¹¹B in the p3/2–p1/2 shell model with pairing and quadrupole forces, spin 1/2

¹¹B is modelled as three protons and four neutrons outside an inert ⁴He core, in the finite basis of the orbits 0p3/2 and 0p1/2 at ε = 0 and 3 MeV. They interact only through isovector pairing of time-reversed states, with G = 1.5 MeV (so that a J = 0 pair in one orbit gains (j + ½)G), and the force −0.7 MeV·(r₁r₂/b²)² P₂(cos θ₁₂) between distinct nucleons, for oscillator orbitals of length b. Bound E, the lowest of the 14 levels with spin I = 1/2.

After allowing for any numerical error, bounds are rounded outwards (lower ones down, upper ones up). Gaps come from the printed numbers, and each set of other percentages is rounded to sum to 100%, counting any unlisted rest.

Diagonal elements of the interaction V, in MeV:
p3/2–p3/2, J = 0…3: −3.88, −0.17, 0.53, −0.17
p3/2–p1/2, J = 1, 2: −0.88, −0.17 (T = 0) and 0.88, 0.17 (T = 1)
p1/2–p1/2, J = 0, 1: −1.50, 0
Between J = 0 pairs in p3/2, p1/2, V ≈ [−3.88, −3.36; −3.36, −1.50].

Average over all determinants of protons (p3/2)³, neutrons (p3/2)⁴. Pair counts times means of the unrounded V, isospin 0 then 1, are 7.5·(−0.175) + 13.5·(−0.208) for p3/2–p3/2. With Σε = 0, this centroid, taken without regard to spin, is −4.12.

H is the sum over 21 pairs of V + (ε₁ + ε₂)/6, whose lowest eigenvalues, with their (J, T), are at least −5.947 (0, 1), −1.446 (1, 0), −0.176 (3, 0) and 0.099 (2, 1). So E ≥ 21·(−5.947) ≥ −124.89. By Sasaki's bound one pair state holds at most (7 − 1)/2 = 3 pairs, so filling the multiplets gives E ≥ 9·(−5.947) + 9·(−1.446) + 3·(−0.176) ≥ −67.07.

Minimizing ⟨H⟩ over two-body density matrices that obey necessary conditions gives a lower bound. Coupled to good angular momentum, the matrix has 15 entries, with ⟨I²⟩ = 3/4 and ⟨T²⟩ ≥ 3/4. D, Q and G require ⟨O†O⟩ ≥ 0 for O = aa, a†a† and a†a, and T1 and T2 require ⟨O†O + OO†⟩ ≥ 0 for a†a†a† and a†a†a, in blocks labelled by the rank and isospin of O. Where a row's optimum clearly violates a block not yet imposed, one is named.
conditions | blocks, largest size | E ≥ | gap | violated eigenvalue | time
D | 6, 3 | −69.25 | 2808% | G(1, 0): −3.5 | 20 ms
DQ | 12, 3 | −34.01 | 1234% | G(1, 0): −1.5 | 20 ms
DG | 14, 4 | −12.71 | 283% | Q(1, 0): −0.049 | 30 ms
DQG | 20, 4 | −12.55 | 276% | T1(1/2, 1/2): −0.078 | 30 ms
+T1 | 27, 5 | −11.67 | 237% | T2(1/2, 1/2): −0.040 | 40 ms
+T2 | 36, 17 | −11.09 | 211% | – | 90 ms
From above, diagonalization (62 states, 40 ms) gives −6.36. So −11.09 ≤ E ≤ −6.36 MeV, with the lower bound from the +T2 row, whose own certificate isn't printed. Gaps to that upper bound are shares of 2.24 MeV, the trial state's gain below the centroid.

In the trial state, the DQG certificate's squares make up its gap of 6.19 MeV (G 93%, Q 7%). Of its 8 G blocks, these matter most. Listed, from unrounded values, are the lowest eigenvalue at the DQ optimum, the MeV lost if the block is dropped, its squares' value in the trial state, and the main transitions in its leading square.
block | eigenvalue | loss | value | transitions
(1, 0) | −1.50 | 5.5 | 2.91 | 65% p1/2→p3/2, 18% p3/2→p1/2, 15% p1/2→p1/2
(2, 0) | −0.74 | 2.2 | 1.60 | 72% p1/2→p3/2, 28% p3/2→p1/2
(3, 0) | −0.29 | 0.62 | 0.22 | 100% p3/2→p3/2
(1, 1) | −0.34 | 0.098 | 0.99 | 55% p1/2→p3/2, 28% p3/2→p3/2, 12% p3/2→p1/2

The orbits' occupations (uncertified), and the number of pairs in the fullest J = 0 isotriplet:
optimum | p3/2 | p1/2 | pairs
DQ | 5.00 | 2.00 | 7.08
DQG | 5.75 | 1.25 | 3.01
+T1 | 5.92 | 1.08 | 2.96
+T2 | 5.99 | 1.01 | 2.89
diagonalization | 5.32 | 1.68 | 2.55

With ⟨H⟩ ≤ −6.36 added, the last rung proves that the lowest state has, on average, 4.00 to 6.74 nucleons in p3/2 and 0.26 to 3.00 in p1/2. So p3/2 holds at least 0.26 fewer than the 7 of simple filling.